Proving Temple's hypothesis for ¹A₁, ³B₂ and ³A₁ in BeHe₂⁶⁺ (isosceles triangle with apex angle 120°, R = 1.5 bohr)

Two electrons move in the continuum around fixed nuclei: He(1) and He(2) are each a distance R from Be, at an angle of 120°, where R = 1.5. In atomic units Ĥ = h₁ + h₂ + 1/r₁₂, with h = −∇²/2 − 2/r_He(1) − 4/r_Be − 2/r_He(2). Energies omit the nuclear repulsion, 2·8/1.5 + 4/2.598 ≈ 12.206. The point group is C2v, with He(1) at (0, 1.30, −0.38), Be at (0, 0, 0.38) and He(2) at (0, −1.30, −0.38). In each of the sectors ¹A₁ (totally symmetric), ³B₂ (transforming like y) and ³A₁, the levels are E₀ ≤ E₁ ≤ …, with each multiplet counted once. How much repulsion must a bound on E₁ keep for Temple's inequality to bound E₀?

Bounds are rounded outwards (lower ones and ρ down, upper ones up). Gaps and widths come from the printed numbers, and the gaps are rounded up.

For a normalized ψ of K symmetrized correlated Gaussians, λ = ⟨Ĥ⟩ is an upper bound and r = (Ĥ − λ)ψ is the residual. If λ < ρ ≤ E₁, then (Ĥ − E₀)(Ĥ − ρ) ≥ 0, which gives Temple's E₀ ≥ λ − ‖r‖²/(ρ − λ). Even with half its kinetic energy, h is certified to stay above −21. So with T the electrons' kinetic energy and any s > 0, Ĥ + c ≥ (T + s)/2 for c = 42 + s/2. Dividing the product by Ĥ + c discounts the residual's short wavelengths, and gives the weighted bound E₀ ≥ λ − μ(ρ + c)/(ρ − λ) for a certified μ ≥ 2⟨r|(T + s)⁻¹|r⟩. Both norms are rounded up far enough to cover the rounding of λ.

The states of h below −1.57 are counted by the eigenvalues above 1 of its Birman–Schwinger kernel. Expanding that in 1950 Sturmians, with a bound on the rest, shows that eigenvalue number 29 is at most 0.975, so there are only 28: 12×a₁ + 7×b₂ + 6×b₁ + 3×a₂. Gaussian orbitals |i⟩ approximate those, and 2×b₁ + 4×a₁ + 3×b₂ + a₂ more, marked °, allow for correlation. Bounds on their residuals prove h ≥ Σ eᵢ|i⟩⟨i| − 1.57(1 − P), where P projects on all 38. These are the main ones used below, with their radius about the centre of charge, their mean inverse distance from each kind of centre (which shows where they sit) and their e:

orbital | √⟨r²⟩ | ⟨1/r_He(1)⟩ | ⟨1/r_Be⟩ | e
1a₁ | 0.564 | 0.67 | 3.99 | −10.681
1b₂ | 1.32 | 1.19 | 0.85 | −5.599
2a₁ | 1.31 | 1.17 | 0.94 | −5.562
3a₁ | 1.4 | 0.66 | 1.06 | −4.184
2b₂ | 1.5 | 0.83 | 0.99 | −3.663
4a₁ | 1.6 | 0.76 | 0.97 | −3.581
5a₁ | 1.9 | 0.61 | 0.73 | −2.969
3b₂ | 2.2 | 0.59 | 0.62 | −2.772
6a₁ | 2.2 | 0.50 | 0.61 | −2.652
7a₁ | 2.5 | 0.49 | 0.56 | −2.325
4b₂ | 2.3 | 0.63 | 0.48 | −2.308
8a₁ | 2.5 | 0.47 | 0.54 | −2.157
6b₂ | 2.9 | 0.43 | 0.47 | −1.908
13a₁° | 1.9 | 0.73 | 1.52 | −1.069
9b₂° | 2.0 | 0.72 | 1.13 | −0.656
10b₂° | 1.9 | 0.76 | 1.57 | −0.334
16a₁° | 1.6 | 0.73 | 3.22 | −0.064

Without repulsion a configuration has its bare energy, the sum of its e. A state with an electron outside P is only known to lie above −10.681 − 1.57 = −12.251, a ceiling on every bound from these orbitals. Bazley's projection restores part of the repulsion: by Cauchy–Schwarz, 1/r₁₂ is at least the operator that is (Q r₁₂ Q)⁻¹ on a set Q of configurations and 0 elsewhere, so that replacement lowers every level. A bound is set either by an eigenvalue of the matrix inside Q or by something left outside. Q starts from the lowest two configurations. Each later step adds the lowest one outside if that holds the bound down, and otherwise the one that gains most at that step. The first few give a certificate: with their bare energies D on a diagonal and a rounded matrix M ≥ Q r₁₂ Q, completing squares in D + M⁻¹ − x leaves as many negative ones as there are eigenvalues below x. That is done with the exact M⁻¹ and shown rounded, without terms under 0.0005, and rounding M and x can leave it a little below the table's row for the same configurations. The conclusions use each table's last row, and not these short certificates. Each table also shows how far below λ the two bounds on E₀ fall with that ρ, rounded up.

¹A₁ has 16·17/2 (a₁⊗a₁) + 10·11/2 (b₂⊗b₂) + 8·9/2 (b₁⊗b₁) + 4·5/2 (a₂⊗a₂) = 237 configurations. With K = 128 (18 s), λ = −19.0189693, ‖r‖² = 1.16, s = 10, c = 47 and μ = 3.21×10⁻⁶.

added to Q | its bare energy | ρ set by | ρ | ρ − λ | Temple gap | weighted gap
nothing |  | 1a₁ 2a₁ | −16.243 | 2.7759693 | 0.418 | 0.0000356
(1a₁)² | −10.681 − 10.681 = −21.362 | 1a₁ 2a₁ | −16.243 | 2.7759693 | 0.418 | 0.0000356
1a₁ 2a₁ | −10.681 − 5.562 = −16.243 | Q's matrix | −15.509 | 3.5099693 | 0.331 | 0.0000288
1a₁ 5a₁ | −10.681 − 2.969 = −13.650 | Q's matrix | −15.492 | 3.5269693 | 0.329 | 0.0000287
1a₁ 4a₁ | −10.681 − 3.581 = −14.262 | Q's matrix | −15.481 | 3.5379693 | 0.328 | 0.0000286
1a₁ 16a₁° | −10.681 − 0.064 = −10.745 | Q's matrix | −15.469 | 3.5499693 | 0.327 | 0.0000286
1a₁ 6a₁ | −10.681 − 2.652 = −13.333 | Q's matrix | −15.459 | 3.5599693 | 0.326 | 0.0000285
all 237 |  | Q's matrix | −15.404 | 3.6149693 | 0.321 | 0.0000281

Dropping the repulsion already gives ρ > λ. For the first three, with x = −15.492:

rows of M | rows of M⁻¹, to four decimals | diagonal of D + M⁻¹ − x
0.550  −0.128  −0.035 | 1.8641  0.1810  0.0591 | −4.0059
−0.128  1.405  −0.265 | 0.1810  0.7484  0.1069 | −0.0026
−0.035  −0.265  1.914 | 0.0591  0.1069  0.5384 | 2.3804

The quadratic form is about −4.006(v₁ − 0.045v₂ − 0.015v₃)² + 2.381(v₃ + 0.046v₂)² + 0.0005v₂². Outside Q nothing is below 1a₁ 3a₁ at −14.865, so E₁ ≥ −15.492.

³B₂ has 16·10 (a₁⊗b₂) + 8·4 (b₁⊗a₂) = 192 configurations. With K = 256 (68 s), λ = −15.4953978, ‖r‖² = 0.750, s = 10, c = 47 and μ = 4.21×10⁻⁶.

added to Q | its bare energy | ρ set by | ρ | ρ − λ | Temple gap | weighted gap
nothing |  | 1a₁ 2b₂ | −14.344 | 1.1513978 | 0.652 | 0.0001195
1a₁ 1b₂ | −10.681 − 5.599 = −16.280 | 1a₁ 2b₂ | −14.344 | 1.1513978 | 0.652 | 0.0001195
1a₁ 2b₂ | −10.681 − 3.663 = −14.344 | Q's matrix | −13.607 | 1.8883978 | 0.398 | 0.0000745
1a₁ 6b₂ | −10.681 − 1.908 = −12.589 | Q's matrix | −13.589 | 1.9063978 | 0.394 | 0.0000738
1a₁ 9b₂° | −10.681 − 0.656 = −11.337 | Q's matrix | −13.571 | 1.9243978 | 0.390 | 0.0000732
1a₁ 10b₂° | −10.681 − 0.334 = −11.015 | Q's matrix | −13.559 | 1.9363978 | 0.388 | 0.0000728
1a₁ 4b₂ | −10.681 − 2.308 = −12.989 | Q's matrix | −13.554 | 1.9413978 | 0.387 | 0.0000726
all 192 |  | Q's matrix | −13.524 | 1.9713978 | 0.381 | 0.0000715

Dropping the repulsion already gives ρ > λ. For the first three, with x = −13.59:

rows of M | rows of M⁻¹, to four decimals | diagonal of D + M⁻¹ − x
1.419  −0.277  −0.006 | 0.7335  0.1469  0.0199 | −1.9565
−0.277  1.430  −0.349 | 0.1469  0.7507  0.0939 | −0.0033
−0.006  −0.349  2.800 | 0.0199  0.0939  0.3689 | 1.3699

The quadratic form is about −1.957(v₁ − 0.075v₂ − 0.010v₃)² + 1.370(v₃ + 0.070v₂)² + 0.0011v₂². Outside Q nothing is below 1a₁ 3b₂ at −13.453, so E₁ ≥ −13.59, against the table's −13.589.

³A₁ has 16·15/2 (a₁⊗a₁) + 10·9/2 (b₂⊗b₂) + 8·7/2 (b₁⊗b₁) + 4·3/2 (a₂⊗a₂) = 199 configurations. With K = 256 (72 s), λ = −15.473724, ‖r‖² = 0.814, s = 10, c = 47 and μ = 5.66×10⁻⁶.

added to Q | its bare energy | ρ set by | ρ | ρ − λ | Temple gap | weighted gap
nothing |  | 1a₁ 3a₁ | −14.865 | 0.608724 | 1.34 | 0.000299
1a₁ 2a₁ | −10.681 − 5.562 = −16.243 | 1a₁ 3a₁ | −14.865 | 0.608724 | 1.34 | 0.000299
1a₁ 3a₁ | −10.681 − 4.184 = −14.865 | 1a₁ 4a₁ | −14.262 | 1.211724 | 0.672 | 0.000153
1a₁ 4a₁ | −10.681 − 3.581 = −14.262 | Q's matrix | −14.078 | 1.395724 | 0.584 | 0.000134
1a₁ 7a₁ | −10.681 − 2.325 = −13.006 | Q's matrix | −14.065 | 1.408724 | 0.578 | 0.000133
1a₁ 13a₁° | −10.681 − 1.069 = −11.750 | Q's matrix | −14.051 | 1.422724 | 0.573 | 0.000132
1a₁ 8a₁ | −10.681 − 2.157 = −12.838 | Q's matrix | −14.040 | 1.433724 | 0.568 | 0.000131
all 199 |  | Q's matrix | −13.997 | 1.476724 | 0.552 | 0.000127

Dropping the repulsion already gives ρ > λ. For the first three, with x = −14.079:

rows of M | rows of M⁻¹, to four decimals | diagonal of D + M⁻¹ − x
1.441  −0.127  −0.147 | 0.7065  0.0666  0.0652 | −1.4575
−0.127  1.287  0.061 | 0.0666  0.7848  −0.0249 | −0.0012
−0.147  0.061  1.530 | 0.0652  −0.0249  0.6609 | 0.4779

The quadratic form is about −1.458(v₁ − 0.046v₂ − 0.045v₃)² + 0.481(v₃ − 0.046v₂)² + 0.0008v₂². Outside Q nothing is below 1a₁ 5a₁ at −13.650, so E₁ ≥ −14.079, against the table's −14.078.

Below, E₀ is enclosed by λ and the smallest gap. Separate Ritz calculations bound E₁ from above. The width of E₀'s enclosure is given relative to the ionization energy (the ion's ground energy, from a separate trial function, less this level's upper bound: −10.676 + 19.018 = 8.342 for ¹A₁, −10.676 + 15.495 = 4.819 for ³B₂, −10.676 + 15.473 = 4.797 for ³A₁).

sector | leading configurations of E₀ → E₁ (uncertified) | E₀ | width | E₁ | E₁ − E₀
¹A₁ | (1a₁)² (98%) → 1a₁ 2a₁ (96%) | [−19.0189974, −19.0189693] | 0.00034% | [−15.404, −15.359] | [3.614, 3.660]
³B₂ | 1a₁ 1b₂ (98%) → 1a₁ 2b₂ (96%) | [−15.4954693, −15.4953978] | 0.0015% | [−13.524, −13.490] | [1.971, 2.006]
³A₁ | 1a₁ 2a₁ (99%) → 1a₁ 3a₁ (96%) | [−15.473851, −15.473724] | 0.0026% | [−13.997, −13.971] | [1.476, 1.503]

The second Ritz value of ψ's Gaussians, −15.350 in ¹A₁, −13.473 in ³B₂ and −13.959 in ³A₁, is above E₁ and would be a false ρ. The lowest triplet is ³B₂, as the same methods give ³A₁ ≥ −15.473851, ³B₁ ≥ −14.147 and ³A₂ ≥ −13.101.